Ising model on the NbO net, with J₁, J₂, J₃ and Y

The infinite NbO net consists of the integer points (x, y, z) with one or two odd coordinates, with metric R² = x² + y² + z². Each site has a spin σ = ±1, and H = Σ J σᵢσⱼ + Σ Y σᵢσⱼσₖσₗ, counting each pair once, with couplings labelled by symmetry class. Y acts on every image of the 4-site cluster (1,0,0), (0,1,0), (1,1,0), (2,1,0) (4 per site).

class | R² | example | pairs per site
1 | 1 | (1,0,0) to (1,1,0) | 2
2 | 2 | (1,0,0) to (0,1,0) | 4
3 | 3 | (1,1,0) to (0,0,1) | 4

Bound the ground-state energy per site, E₀, for (J₁, J₂, J₃, Y) = (−4, 1, −1, 1), (−3, 2, 1, 1), (4, 1, 1, −1) and (6, 1, −1, −1).

With spatial averages C = ⟨σᵢσⱼ⟩ and U = ⟨σᵢσⱼσₖσₗ⟩, the energy per site is E = 2J₁C₁ + 4J₂C₂ + 4J₃C₃ + 4YU. An inequality that holds in every state of a small cluster can be averaged over all the cluster's symmetry images. That makes it a linear constraint on these moments in any configuration, periodic or not. Below, a, b, c, … are the values on a cluster's sites, in order, and brackets give the classes of their pairs. Each step adds a constraint that the last optimum violates, and minimizes E again. The steps were picked from a wider search, with the final certificate known.

For (−4, 1, −1, 1), E = −8C₁ + 4C₂ − 4C₃ + 4U. Term by term, E ≥ −20 at the moments (C₁, C₂, C₃, U) = (1, −1, 1, −1).
On the right triangle a (1,0,0), b (0,1,0), c (1,1,0) [ac, bc in class 1; ab in 2], ⟨(a+b−c)²⟩ = 3 − 4C₁ + 2C₂ ≥ 1, as the sum is odd, so L₁ = 1 − 2C₁ + C₂ ≥ 0. It was −2 at the last optimum; now linear programming gives E ≥ −12 at (1, 1, 1, −1).
On the 4-site cluster a (1,0,0), b (0,1,0), c (1,1,0), d (2,1,0), add these lines, whose means follow the arrows:
  −(bc + cd) → −2C₁
  −(ab + ad) → −2C₂
  2abcd → 2U
Over 2⁴ states the least sum is −2, so L₂ = 1 − C₁ − C₂ + U ≥ 0. It was −2, but (1/3, −1/3, 1, −1) still reaches −12.
On (1,0,0), (1,1,0), (0,0,1) [ab in 1; ac in 2; bc in 3], (a−b+c)² ≥ 1 gives L₃ = 1 − C₁ + C₂ − C₃ ≥ 0. It was −2/3; now E ≥ −28/3 at (1/3, −1/3, 1/3, −1).
On a (1,0,0), b (0,1,0), c (1,1,0), d (0,0,1), e (1,0,1) [ac, ae, bc, de in 1; ab, ad, bd, ce in 2; be, cd in 3], ⟨(a+b−c+d−e)²⟩ = 5 − 8C₁ + 8C₂ − 4C₃ ≥ 1, so L₄ = 1 − 2C₁ + 2C₂ − C₃ ≥ 0. It was −2/3; now E ≥ −8 at (0, 0, 1, −1).
On a (1,0,0), b (0,1,0), c (1,1,0), d (2,1,0), e (1,0,1), add:
  −(bc + cd) − 2(ac + ae) → −6C₁
  2ce + ab + ad → 4C₂
  −2(be + de) → −4C₃
  2abcd → 2U
Over 2⁵ states the least sum is −4, so L₅ = 2 − 3C₁ + 2C₂ − 2C₃ + U ≥ 0. It was −1; now E ≥ −20/3 at (1/3, −1/3, −1/3, −1).
On the centred square a (1,0,0), b (0,1,0), c (1,1,0), d (2,1,0), e (1,2,0), add:
  ab + ad + be + de → 4C₂
  2(abcd + abce + acde + bcde) → 8U
Over 2⁵ states the least sum is −4, so L₆ = 1 + C₂ + 2U ≥ 0. It was −4/3; now E ≥ −6 at (1/2, 0, 0, −1/2).
The certificate is E + 6 = (3/2)L₂ + L₄ + (3/2)L₅ + (1/2)L₆, in which no term is negative. From above, a search of periodic cells suggests σ = −1 only at (1,0,0), (0,1,0), (1,1,0), (1,2,0), (1,3,0), (0,0,1), (1,0,1), (2,0,1), (3,0,1), (0,1,1), (0,1,2), (0,1,3), with periods (2,2,2), (2,−2,2), (−2,2,2) (24-site cell). Per cell 12 of 48, 48 of 96 and 48 of 96 pairs are antiparallel, which matches the optimum, so E₀ = −6.
Relative to the ordering energy (a uniformly random configuration’s energy minus this one’s), 6, the gap went 233%, 100%, 100%, 56%, 33%, 11%, 0, and dropping one constraint reopens it to 33% (L₂), 20% (L₅) or 11% (L₆). Dropping just L₄ costs nothing. For general couplings the multipliers are (12J₃ + 2Y − 5J₁ − 4J₂)/4 on L₂, (4J₂ + 12J₃ − 3J₁ − 2Y)/2 on L₄, (3J₁ − 4J₂ − 20J₃ + 2Y)/4 on L₅ and (J₁ + 4J₂ + 4J₃ + 6Y)/4 on L₆. Varying Y alone, the proof holds for 2/3 ≤ Y ≤ 2. Below 2/3 the structure is beaten by σ = +1 everywhere, with moments (1, 1, 1, 1).

For (−3, 2, 1, 1), E = −6C₁ + 8C₂ + 4C₃ + 4U. With L₁ to L₆, E ≥ −12 at (0, −1, −1, 0).
On (1,0,0), (0,1,0), (0,0,1) [all pairs in class 2], (a+b+c)² ≥ 1 gives L₇ = 1 + 3C₂ ≥ 0. It was −2; now E ≥ −10 at (1/3, −1/3, −1, −1/3).
On the sites of L₅, add:
  −ac → −C₁
  be + de → 2C₃
  abcd → U
Over 2⁵ states the least sum is −2, so L₈ = 2 − C₁ + 2C₃ + U ≥ 0. It was −2/3; now E ≥ −26/3 at (1/3, −1/3, −2/3, −1/3).
The certificate is E + 26/3 = 2L₁ + L₆ + (5/3)L₇ + 2L₈. Take σ = −1 only at (0,1,0), (0,0,1), (0,1,1), (0,0,3), (1,0,3), (0,1,3), with periods (2,2,0), (2,0,2), (0,2,2) (12-site cell). Per cell 8 of 24, 32 of 48 and 40 of 48 pairs are antiparallel, which matches the optimum, so E₀ = −26/3.
Relative to the ordering energy, 26/3, the gap went 38%, 15%, 0, and dropping one constraint reopens it to 6.2% (L₁), 15% (L₆), 38% (L₇) or 15% (L₈). The simpler choice of σ = −1 only where z ≡ 0 mod 2 (6-site cell) has moments (1/3, −1/3, −1, 1/3), so the certificate's nonzero term is L₆ = 4/3, and it lies 4/3 above the lower bound.

For (4, 1, 1, −1), E = 8C₁ + 4C₂ + 4C₃ − 4U. With L₁ to L₈, E ≥ −52/3 at (−1, −1/3, −1, 1).
On the sites of L₁, (a+b+c)² ≥ 1 gives L₉ = 1 + 2C₁ + C₂ ≥ 0. It was −4/3; now E ≥ −12 at (−1, 1, −1, 1).
On the sites of L₂, add:
  bc + cd → 2C₁
  −(ab + ad) → −2C₂
  −2abcd → −2U
Over 2⁴ states the least sum is −2, so L₁₀ = 1 + C₁ − C₂ − U ≥ 0. It was −2, but (−1/3, −1/3, −1, 1) still reaches −12.
On the sites of L₃, (a+b+c)² ≥ 1 gives L₁₁ = 1 + C₁ + C₂ + C₃ ≥ 0. It was −2/3; now E ≥ −28/3 at (−1/3, −1/3, −1/3, 1).
On the sites of L₄, ⟨(a+b+c+d+e)²⟩ = 5 + 8C₁ + 8C₂ + 4C₃ ≥ 1, so L₁₂ = 1 + 2C₁ + 2C₂ + C₃ ≥ 0. It was −2/3; now E ≥ −8 at (0, 0, −1, 1).
On the sites of L₅, add:
  2(ac + ae) + bc + cd → 6C₁
  2ce + ab + ad → 4C₂
  2(be + de) → 4C₃
  −2abcd → −2U
Over 2⁵ states the least sum is −4, so L₁₃ = 2 + 3C₁ + 2C₂ + 2C₃ − U ≥ 0. It was −1; now E ≥ −20/3 at (−1/3, −1/3, 1/3, 1).
On the sites of L₆, add:
  ab + ad + be + de → 4C₂
  −2(abcd + abce + acde + bcde) → −8U
Over 2⁵ states the least sum is −4, so L₁₄ = 1 + C₂ − 2U ≥ 0. It was −4/3; now E ≥ −6 at (−1/2, 0, 0, 1/2).
The certificate is E + 6 = (3/2)L₁₀ + L₁₂ + (3/2)L₁₃ + (1/2)L₁₄. Take σ = −1 only at (1,0,0), (0,1,0), (3,1,0), (1,2,0), (0,0,1), (2,0,1), (2,1,1), (1,2,1), (0,3,1), (0,1,2), (1,1,2), (1,0,3), with periods (2,2,2), (2,−2,2), (−2,2,2) (24-site cell). Per cell 36 of 48, 48 of 96 and 48 of 96 pairs are antiparallel, which matches the optimum, so E₀ = −6.
Relative to the ordering energy, 6, the gap went 189%, 100%, 100%, 56%, 33%, 11%, 0, and dropping one constraint reopens it to 33% (L₁₀), 20% (L₁₃) or 11% (L₁₄). Dropping just L₁₂ costs nothing. As U = 1/2 − (1/8)L₁₀ + (1/4)L₁₂ − (1/8)L₁₃ − (3/8)L₁₄, any configuration within ε of E₀ has 1/2 − (3/4)ε ≤ U ≤ 1/2 + (1/4)ε.

For (6, 1, −1, −1), E = 12C₁ + 4C₂ − 4C₃ − 4U. With L₁ to L₁₄, E ≥ −12 at (−1/2, 0, 1, 1/2).
On the sites of L₃, (a+b−c)² ≥ 1 gives L₁₅ = 1 + C₁ − C₂ − C₃ ≥ 0. It was −1/2; now E ≥ −32/3 at (−1/3, −1/3, 1, 1/3).
On the sites of L₅, add:
  ac → C₁
  −(be + de) → −2C₃
  −abcd → −U
Over 2⁵ states the least sum is −2, so L₁₆ = 2 + C₁ − 2C₃ − U ≥ 0. It was −2/3; now E ≥ −10 at (−1/2, 0, 1/2, 1/2).
On a (1,0,−1), b (1,0,0), c (0,1,0), d (1,1,0), e (2,1,0), f (1,0,1), add:
  4bd + ab + bf + cd + de → 8C₁
  −(ad + bc + be + df) → −4C₂
  −2(ac + ae + cf + ef) → −8C₃
  −2(abdf + bcde) → −4U
Over 2⁶ states the least sum is −8, so L₁₇ = 2 + 2C₁ − C₂ − 2C₃ − U ≥ 0. It was −1/2; now E ≥ −28/3 at (−1/3, −1/3, 2/3, 1/3).
The certificate is E + 28/3 = (13/3)L₉ + L₁₄ + (2/3)L₁₆ + (4/3)L₁₇. Take σ = −1 only at (0,1,0), (1,1,0), (0,0,1), with periods (1,1,1), (1,−1,1), (2,0,−2) (6-site cell). Per cell 8 of 12, 16 of 24 and 4 of 24 pairs are antiparallel, which matches the optimum, so E₀ = −28/3.
Relative to the ordering energy, 28/3, the gap went 29%, 14%, 7.1%, 0, and dropping one constraint reopens it to 9.5% (L₉), 14% (L₁₄) or 7.1% (L₁₇). Dropping just L₁₆ costs nothing. For general couplings the multipliers are (2J₁ + 4J₂ + J₃ + 2Y)/3 on L₉, J₃ − 2Y on L₁₄, (8J₂ + 4Y − 2J₁ − 10J₃)/3 on L₁₆ and (2J₁ − 8J₂ + 4J₃ − 4Y)/3 on L₁₇. Varying Y alone, the proof holds for −3/2 ≤ Y ≤ −1/2. Above −1/2 the structure is beaten by σ = −1 only where x + z ≡ 0 mod 2 (3-site cell), with moments (−1/3, −1/3, 1, −1/3).

The searches whose results were kept took 1 s.